Hydrogen in a lens-shaped cavity and an electric field

Hard paraboloids keep an electron to r + z < 3 and r − z < 3, with H = −½∇² − 1/r + z, in atomic units. Enclose E, the lowest level with L_z = 0, in the 3D continuum.

Bounds are rounded outwards (lower ones down, upper ones up), as are the least and greatest ratios before they are added. Gaps come from the printed numbers.

The cavity runs from z = −1.5 to 1.5, so the free atom gives E ≥ −0.5 − 1.5.

With ξ = r + z, η = r − z and ψ = f(ξ)g(η), r(H − ε)ψ/ψ = α(ξ) + β(η) − 1, where
  αf = −ξf″ − f′ + (0.25ξ² − ½εξ)f,
  βg = −ηg″ − g′ + (−0.25η² − ½εη)g.
For positive f and g that vanish at the wall, min α + min β ≥ 1 proves E ≥ ε, and max α + max β ≤ 1 proves E ≤ ε, since (H − ε)ψ/ψ then has one sign (Barta). Put ξ = 3t in f and η = 3t in g, with derivatives in t from now on. When a quotient's numerator and denominator are expanded in t^j(1 − t)^(n − j), it is a weighted mean of the ratios of their coefficients.

At ε = −0.3:
  12αf = −4t f″ − 4f′ + (5.4t + 27t²)f, and a finite α needs f″(1) = −f′(1),
  f = (1 − t)(5 − 5t + 2t²) = 5 − 10t + 7t² − 2t³,
  α = (40 − 45t + 108t² − 124.2t³ + 54t⁴)/[12(5 − 5t + 2t²)],
  with ratios 40/60 ≈ 0.66667, 115/180 ≈ 0.63889, 213/204 ≈ 1.04412, 116.8/108 ≈ 1.08148, 32.8/24 ≈ 1.36667.
  6βg = −2t g″ − 2g′ + (2.7t − 13.5t²)g, and a finite β needs g″(1) = −g′(1),
  g = (1 − t)(11 − 2t + 7t² − 7t³ + t⁴) = 11 − 13t + 9t² − 14t³ + 8t⁴ − t⁵,
  β = (26 − 16.3t + 52.1t² − 4.1t³ − 113.4t⁴ + 97.2t⁵ − 13.5t⁶)/[6(11 − 2t + 7t² − 7t³ + t⁴)],
  with ratios 26/66 ≈ 0.39394, 139.7/384 ≈ 0.36380, 360.6/972 ≈ 0.37099, 561.3/1326 ≈ 0.42330, 413.9/1002 ≈ 0.41307, 141/390 ≈ 0.36154, 28/60 ≈ 0.46667.
Since 0.6388 + 0.3615 > 1, E ≥ −0.3.

At ε = 0:
  12αf = −4t f″ − 4f′ + 27t² f,
  f = (1 − t)(21 − 21t + 6t² + 3t³ − t⁴) = 21 − 42t + 27t² − 3t³ − 4t⁴ + t⁵,
  α = (168 − 264t + 411t² − 467t³ + 162t⁴ + 81t⁵ − 27t⁶)/[12(21 − 21t + 6t² + 3t³ − t⁴)],
  with ratios 168/252 ≈ 0.6667, 744/1260 ≈ 0.5905, 1611/2592 ≈ 0.6215, 1897/2844 ≈ 0.6670, 1107/1788 ≈ 0.6191, 336/624 ≈ 0.5385, 64/96 ≈ 0.6667.
  12βg = −4t g″ − 4g′ − 27t² g,
  g = (1 − t)(6 + t + t² − 2t³) = 6 − 5t − 3t³ + 2t⁴,
  β = (20 + 20t − 34t² − 27t³ − 27t⁴ + 54t⁵)/[12(6 + t + t² − 2t³)],
  with ratios 20/72 ≈ 0.2778, 120/372 ≈ 0.3226, 246/780 ≈ 0.3154, 191/804 ≈ 0.2376, −3/396 ≈ −0.0076, 6/72 ≈ 0.0833.
Since 0.668 + 0.323 < 1, E ≤ 0.

Polynomials fitted to flatten α and β do better, and are checked exactly. Numerical solutions guide the fits and each ε. The ranges are taken at ε ≈ E, and gaps are relative to the free level's binding 1/2. Degree 2 gave no enclosure.
degree | range of α | range of β | lower | upper | relative gap | seconds
3 | 0.046 | 0.63 | −1.0 | 0.5 | 3.0 | 0.2
4 | 0.044 | 0.084 | −0.23 | 0.00 | 0.46 | 0.2
6 | 0.0012 | 0.0035 | −0.1416 | −0.1342 | 0.015 | 0.1
8 | 8.6e-5 | 7.8e-5 | −0.13792 | −0.13765 | 5.4e-4 | 0.1
11 | 1.1e-7 | 1.1e-7 | −0.13777990 | −0.13777955 | 7.0e-7 | 0.2
α and β approach the separation constants 0.6746 and 0.3254 (uncertified).

Varying the coefficient of z:
coefficient of z | lower | upper
−1 | −0.13778 | −0.13777
0 | −0.05556 | −0.05555
1 | −0.13778 | −0.13777
2 | −0.37567 | −0.37566
E is concave in that coefficient, so at 1 the chords give −0.24 ≤ ⟨z⟩ ≤ −0.08.